Gap at charge neutrality of a Dirac cone in a hexagonal superlattice with plane group p6mm

In the infinite plane, H = σ·p + U + mσz with p = −i∇ and

U = 0.5 C₁ + 0.2 C₂
m = 0.3
C₁ = cos(2x − y) + cos(x − 2y) + cos(x + y)
C₂ = cos(3x − 2y) + cos(3x − y) + cos(2x − 3y) + cos(2x + y) + cos(x − 3y) + cos(x + 2y)

The coordinates are the phases of the reciprocal basis vectors b₁ and b₂, the second anticlockwise of the first, and energies are in units of ħ|b₁| times the cone's velocity. Reciprocal vectors G = (h, j) have integer entries, and |G|² = h² + hj + j². Number the bands in order as …, −1, 1, …, continuing from the bare cones. Bound Δ = min E₁(k) − max E₋₁(k).

Bounds, including those on ‖W‖ and |k| below, are rounded outwards (lower ones down, upper ones up). Percentages and bounds on Δ come from the printed numbers.

Subdivision and term-by-term estimates bound the two entries of W = U + mσz: −0.61 ≤ 0.3 + 0.5 C₁ + 0.2 C₂ ≤ 3 and −1.21 ≤ −0.3 + 0.5 C₁ + 0.2 C₂ ≤ 2.4. So ‖W‖ ≤ 3.

H has no lowest level, so a truncated matrix A gives no bound by itself. In the window |E| < 0.65, and for |k| ≤ 0.578, an omitted wave keeps a margin d = |G| − 0.578 − 3 − 0.65. If every d is positive, the omitted block of H − E has an inverse between ±1/d, even while W is being switched on. So by the Schur complement, with N states kept, bands −1 and 1 lie between levels N/2 and N/2 + 1 of A − R and the same levels of A + R, where R = Σ W|p⟩⟨p|W/d over the omitted states. A bound counts only if it falls inside the window. Where a coarse search puts the edges:

states | least d | E₋₁ at Γ, in A | certified | E₁ at Γ, in A | certified
14 | (√3 − 0.578) − 3.65 ≈ −2.50 | −0.3000 | no bound | 0.3000 | no bound
38 | (√7 − 0.578) − 3.65 ≈ −1.58 | −0.1987 | no bound | 0.2648 | no bound
86 | (√13 − 0.578) − 3.65 ≈ −0.62 | −0.1599 | no bound | 0.2602 | no bound
170 | (√25 − 0.578) − 3.65 ≈ 0.77 | −0.1401 | [−0.152, −0.118] | 0.2608 | [0.2585, 0.2643]
242 | (√36 − 0.578) − 3.65 ≈ 1.77 | −0.1370 | [−0.1389, −0.1346] | 0.26120 | [0.26093, 0.26152]

In A, E₋₁ is too low with 14, 38, 86 or 170 states, and E₁ is too low with 86 or 170 states and too high with 14 or 38 states. The lattice's symmetries, with the spin turned to match and time reversed for each reflection, leave 1/12 of the zone, a triangle with corners Γ = (0, 0), M = (1/2, 0) and K = (1/3, 1/3).

k | bare cones | E₋₁ | E₁
Γ | 0, 0 | [−0.139, −0.134] | [0.260, 0.262]
M | −0.50, 0.50 | [−0.313, −0.300] | [0.509, 0.511]
K | −0.58, 0.58 | [−0.330, −0.315] | [0.563, 0.565]

A is affine in k. On a triangle, the top Ritz value of A + R in the centre's states up to band −1 is convex, and so greatest at a corner. Six triangles give E₋₁ ≤ −0.128:

corners | top Ritz value there
Γ, (1/8, 0), (1/24, 1/24) | −0.128, −0.151, −0.141
(1/24, 1/24), (1/8, 0), (1/12, 1/12) | −0.140, −0.154, −0.161
(1/12, 1/12), (1/4, 0), (1/6, 1/6) | −0.157, −0.202, −0.224
(1/8, 0), (1/4, 0), (1/12, 1/12) | −0.154, −0.204, −0.158
(1/6, 1/6), M, K | −0.219, −0.285, −0.304
(1/4, 0), M, (1/6, 1/6) | −0.205, −0.292, −0.215

For E₁, add to A − R a large multiple of the projector on the centre's states up to band −1. By its rank, the least eigenvalue is still at most the level that bounds E₁. That is concave, and so least at a corner. Six triangles give E₁ ≥ 0.254:

corners | least eigenvalue there
Γ, (1/8, 0), (1/24, 1/24) | 0.254, 0.279, 0.268
(1/24, 1/24), (1/8, 0), (1/12, 1/12) | 0.267, 0.282, 0.290
(1/12, 1/12), (1/4, 0), (1/6, 1/6) | 0.286, 0.338, 0.364
(1/8, 0), (1/4, 0), (1/12, 1/12) | 0.283, 0.340, 0.287
(1/6, 1/6), M, K | 0.359, 0.489, 0.548
(1/4, 0), M, (1/6, 1/6) | 0.341, 0.499, 0.355

Conversely, E₋₁ ≥ −0.1389 at Γ and E₁ ≤ 0.26152 there too, so Δ ≤ 0.40042. The slack is the distance to that, as a share of its size. Now bisect the worst cell repeatedly, each half keeping its parent's bound if that is better.

triangles | max E₋₁ ≤ | min E₁ ≥ | Δ ≥ | slack | time
6 + 6 | −0.128 | 0.254 | 0.382 | 4.6% | 1.4 s
24 + 24 | −0.1346 | 0.2609 | 0.3955 | 1.2% | 6.1 s

So 0.3955 ≤ Δ ≤ 0.40042. Discarding the cells whose bounds rule them out puts the maximum within 0.073 of Γ and the minimum within 0.037 of Γ, up to symmetry.